The anatomy of a DQG certificate for hydroxycyclobutadiene (C₄H₄O), (10e, 10o)

The model geometry is planar Cs, with these bond lengths in Å: C1–C2 1.33; C1–C4 1.55; C2–C3 1.55; C3–C4 1.33; C4–O 1.34; C1–H1 1.07; C2–H2 1.07; C3–H3 1.07; O–H4 0.97. Angles: C4–C1–C2 89°, O–C4–C1 130°, H1–C1–C2 137°, H2–C2–C1 136°, H3–C3–C2 134°, H4–O–C4 110°. Dihedral: H4–O–C4–C1 180°. H is the Coulomb Hamiltonian of 10 electrons in the 10 natural orbitals of a ¹A′ CASSCF/cc-pVDZ solution, with 13 inner orbitals (12 a′, 1 a″) kept full. This finite model is defined by its integrals in double precision, and its lower bounds say nothing about the continuum.

Orbitals (Cs labels; main atomic weights):
1 (a′): σ(C2–H2, C3–H3); H3 1s 22%, H2 1s 19%, C3 2p 19%
2 (a′): σ(C2–H2, C3–H3); H2 1s 23%, H3 1s 21%, C2 2p 20%
3 (a′): σ(C1–C4); C1 2p 38%, C4 2p 35%
4 (a″): π(C–C); C3 2p 34%, C4 2p 26%, C2 2p 20%
5 (a″): mixed π; C1 2p 33%, C2 2p 29%, C3 2p 23%
6 (a″): mixed π; C2 2p 34%, C1 2p 29%, C4 2p 20%
7 (a″): π*(C–C); C4 2p 32%, C3 2p 28%, C1 2p 19%
8 (a′): σ*(C1–C4); C1 2p 33%, C4 2p 29%, C4 2s 18%
9 (a′): σ*(C3–H3); H3 1s 38%, C3 2p 16%, H2 1s 15%
10 (a′): σ*(C2–H2); H2 1s 38%, C2 2p 16%, H3 1s 15%

The determinant Φ with occupations |2222200000⟩ lies at −228.5237 hartree. E is H's lowest singlet eigenvalue, in millihartree (mEh) from there, and −E will be called the correlation energy. Which spin and symmetry blocks of the D, Q and G conditions carry the lower bound, and which squares hold its slack?

Energy bounds are rounded outwards (lower ones down, upper ones up). The gaps and percentages that follow come from the printed numbers, except the channels' shares in Φ and Ψ, which are rounded to add up to 100%.

⟨H⟩ is linear in the one- and two-electron density matrices (the moments), so its minimum under conditions that every state obeys is a lower bound, here certified in interval arithmetic. The minimizing moments are called the optimum. With annihilators a, occupations n = a†a and their total N, ⟨B†B⟩ ≥ 0 for any linear combination B of monomials aa (D), a†a† (Q) or a†a (G). The moments are spin-invariant, and obey the sum rules ⟨X(N − 10)⟩ = ⟨XS_z⟩ = 0 for X = 1 or a†a. So the 10 electrons form 15 singlet and 30 triplet pairs, as do the 10 holes. The singlet operators are P(p,q) = (a_p↑a_q↓ + a_q↑a_p↓)/√2, P(p,p) = a_p↑a_p↓ and C(p,q) = (a†_p↑a_q↑ + a†_p↓a_q↓)/√2, and the triplets are represented by R(p,q) = a_p↑a_q↑ and M(p,q) = a†_p↑a_q↓. Each condition thus splits into a singlet and a triplet channel, which are matrices with a row for each operator.

Full CI (9,772 ¹A′ functions) gives a state Ψ with the leading weights |2222200000⟩ 0.868, |2222020000⟩ 0.037, |2221111000⟩ 0.033, |2202200200⟩ 0.0088, |2222002000⟩ 0.0073, |2220220000⟩ 0.0070 and occupations 1.983, 1.981, 1.971, 1.931, 1.859, 0.141, 0.071, 0.027, 0.018, 0.018. Ψ proves E ≤ −124.89 and is numerically exact, so a lower bound's gap to that is its own slack. DQG gives E ≥ −141.29 in 1.1 s, a gap of 16.40 mEh, or 13% of the correlation energy.

The multipliers found write H − L = Σ w B†B, with L the bound and w ≥ 0 in mEh, up to the sum rules and the spin average. So in Φ the squares add up to −L = 141.29 mEh. These are the largest, with the leading terms of each normalized B (all such details are uncertified).
block | terms of B that annihilate Φ | its other terms | w | ⟨B†B⟩ in Φ | product
G singlet A′ | 0.76 C(3,8) − 0.25 C(1,9) − 0.21 C(2,10) + … | 0.11 C(8,3) + 0.08 C(6,5) + 0.05 C(5,5) − 0.05 C(7,4) − 0.04 C(2,2) + … | 906 | 0.023 | 20.8
G singlet A′ | 0.45 C(8,8) − 0.30 C(4,6) + 0.30 C(5,7) + … | 0.42 C(3,3) − 0.30 C(2,2) − 0.27 C(1,1) + 0.09 C(4,4) + 0.08 C(7,5) + … | 1321 | 0.014 | 18.5
G singlet A′ | 0.63 C(2,9) + 0.53 C(1,10) + 0.37 C(1,9) + … | 0.08 C(4,4) + 0.07 C(9,2) + 0.07 C(5,5) + 0.06 C(10,1) − 0.06 C(7,5) + … | 867 | 0.020 | 17.3
G singlet A′ | 0.65 C(2,10) + 0.52 C(1,9) − 0.37 C(1,10) + … | 0.08 C(6,5) + 0.06 C(10,2) − 0.05 C(7,4) + 0.04 C(9,1) − 0.04 C(10,1) + … | 779 | 0.018 | 14.0
That is 50% of the sum.

In Ψ they add up to the gap, and the bound would be exact if every B annihilated Ψ. These are the largest there.
block | terms of B that annihilate Φ | its other terms | w | ⟨B†B⟩ in Ψ | product
G singlet A′ | 0.45 C(8,8) − 0.30 C(4,6) + 0.30 C(5,7) + … | 0.42 C(3,3) − 0.30 C(2,2) − 0.27 C(1,1) + 0.09 C(4,4) + 0.08 C(7,5) + … | 1321 | 0.00098 | 1.29
G singlet A″ | 0.43 C(7,9) + 0.32 C(2,5) + 0.31 C(1,4) + … | −0.03 C(6,3) − 0.02 C(7,2) − 0.01 C(8,5) + 0.01 C(6,1) − 0.01 C(6,2) + … | 184 | 0.0050 | 0.920
G singlet A″ | 0.34 C(2,5) − 0.32 C(3,4) + 0.30 C(1,4) + … | 0.02 C(6,3) + 0.01 C(8,5) + 0.01 C(6,2) + … | 168 | 0.0049 | 0.823
G singlet A″ | 0.46 C(2,7) + 0.36 C(1,7) − 0.32 C(1,6) + … | 0.04 C(7,2) + 0.04 C(6,3) − 0.03 C(6,1) + 0.02 C(7,1) + 0.02 C(8,5) + … | 213 | 0.0032 | 0.682
That is 23% of the sum.

Each channel's share of those two sums, over all its squares before rounding, and the bound without it:
channel | rows | in Φ | in Ψ | E ≥ without it | factor on the gap
D singlet | 55 | 7% | 6% | −145.0 | ×1.23
D triplet | 45 | < 1% | 8% | −142.68 | ×1.08
Q singlet | 55 | 9% | 4% | −146.6 | ×1.32
Q triplet | 45 | < 1% | 4% | −141.74 | ×1.03
G singlet | 100 | 61% | 61% | −1074 | ×57.9
G triplet | 100 | 23% | 17% | −157.4 | ×1.98

Without the G singlet, the optimum violates G, for example on orbitals 1, 2 [σ(C2–H2, C3–H3)], 3 [σ(C1–C4)] and 8 [σ*(C1–C4)]. Take B₁ = a†₁↑a₈↑ and B₂ = a†₂↑a₃↑.
rounded mean of | Ψ | optimum
B₁†B₁ = (1−n₁↑)n₈↑ = n₈↑ − n₁↑n₈↑ | 0.000 | 0.114
B₂†B₂ = (1−n₂↑)n₃↑ = n₃↑ − n₂↑n₃↑ | 0.009 | 0.057
B₁†B₂ = a†₈↑a₁↑a†₂↑a₃↑ = −a†₂↑a†₈↑a₃↑a₁↑ | 0.000 | −0.355
In the last column the cross term's size exceeds the Cauchy–Schwarz limit √(0.114×0.057) = 0.081. For B = B₁ + B₂, ⟨B†B⟩ = 0.114 + 0.057 − 2×0.355 = −0.539, against 0.009 in Ψ.

Without the G triplet, the optimum violates G, for example on orbitals 3 [σ(C1–C4)] and 8 [σ*(C1–C4)]. Take B₁ = a†₈↑a₈↓ and B₂ = a†₃↑a₃↓.
rounded mean of | Ψ | optimum
B₁†B₁ = (1−n₈↑)n₈↓ = n₈↓ − n₈↑n₈↓ | 0.003 | −0.001
B₂†B₂ = (1−n₃↑)n₃↓ = n₃↓ − n₃↑n₃↓ | 0.004 | −0.001
B₁†B₂ = a†₈↓a₈↑a†₃↑a₃↓ = a†₃↑a†₈↓a₈↑a₃↓ | −0.001 | −0.006
The last column's −0.001 for B₁ is already impossible, and the cross term makes it worse. For B = B₁ + B₂, ⟨B†B⟩ = −0.001 − 0.001 − 2×0.006 = −0.014, against 0.005 in Ψ.

Without the Q singlet, the optimum violates Q, for example on orbitals 3 [σ(C1–C4)] and 5, 6 [mixed π]. Take B₁ = a†₆↑a†₆↓, B₂ = a†₅↑a†₅↓ and B₃ = a†₃↑a†₃↓.
rounded mean of | Ψ | optimum
B₁†B₁ = (1−n₆↑)(1−n₆↓) = 1 − n₆↑ − n₆↓ + n₆↑n₆↓ | 0.908 | 0.887
B₂†B₂ = (1−n₅↑)(1−n₅↓) = 1 − n₅↑ − n₅↓ + n₅↑n₅↓ | 0.049 | 0.065
B₃†B₃ = (1−n₃↑)(1−n₃↓) = 1 − n₃↑ − n₃↓ + n₃↑n₃↓ | 0.011 | 0.014
B₁†B₂ = a₆↓a₆↑a†₅↑a†₅↓ = a†₅↑a†₅↓a₆↓a₆↑ | −0.188 | −0.208
B₁†B₃ = a₆↓a₆↑a†₃↑a†₃↓ = a†₃↑a†₃↓a₆↓a₆↑ | −0.017 | −0.091
B₂†B₃ = a₅↓a₅↑a†₃↑a†₃↓ = a†₃↑a†₃↓a₅↓a₅↑ | 0.004 | −0.001
For B = B₁ + 2B₂ + 3B₃, the last column gives ⟨B†B⟩ = 0.887 + 4×0.065 + 9×0.014 − 4×0.208 − 6×0.091 − 12×0.001 = −0.117, against 0.397 in Ψ.

Without the D singlet, the optimum violates D, for example on orbitals 5, 6 [mixed π] and 8 [σ*(C1–C4)]. Take B₁ = a₅↓a₅↑, B₂ = a₆↓a₆↑ and B₃ = a₈↓a₈↑.
rounded mean of | Ψ | optimum
B₁†B₁ = n₅↑n₅↓ | 0.908 | 0.885
B₂†B₂ = n₆↑n₆↓ | 0.049 | 0.060
B₃†B₃ = n₈↑n₈↓ | 0.010 | 0.014
B₁†B₂ = a†₅↑a†₅↓a₆↓a₆↑ | −0.188 | −0.210
B₁†B₃ = a†₅↑a†₅↓a₈↓a₈↑ | −0.005 | −0.045
B₂†B₃ = a†₆↑a†₆↓a₈↓a₈↑ | 0.003 | −0.020
For B = B₁ + 3B₂ + 3B₃, the last column gives ⟨B†B⟩ = 0.885 + 9×0.060 + 9×0.014 − 6×0.210 − 6×0.045 − 18×0.020 = −0.339, against 0.335 in Ψ.

Without the D triplet, the optimum violates D, for example on orbitals 3 [σ(C1–C4)] and 8 [σ*(C1–C4)]. For B = a₈↑a₃↑, B†B = n₃↑n₈↑ has the mean 0.0013 in Ψ, but −0.0014 in that optimum.

Dropping a single symmetry block of G gives these lower bounds, and factors on the gap.
symmetry | rows | singlet | triplet
A′ | 52 | −1029 (×55.1) | −157.1 (×1.96)
A″ | 48 | −150.5 (×1.56) | −141.31 (×1.00)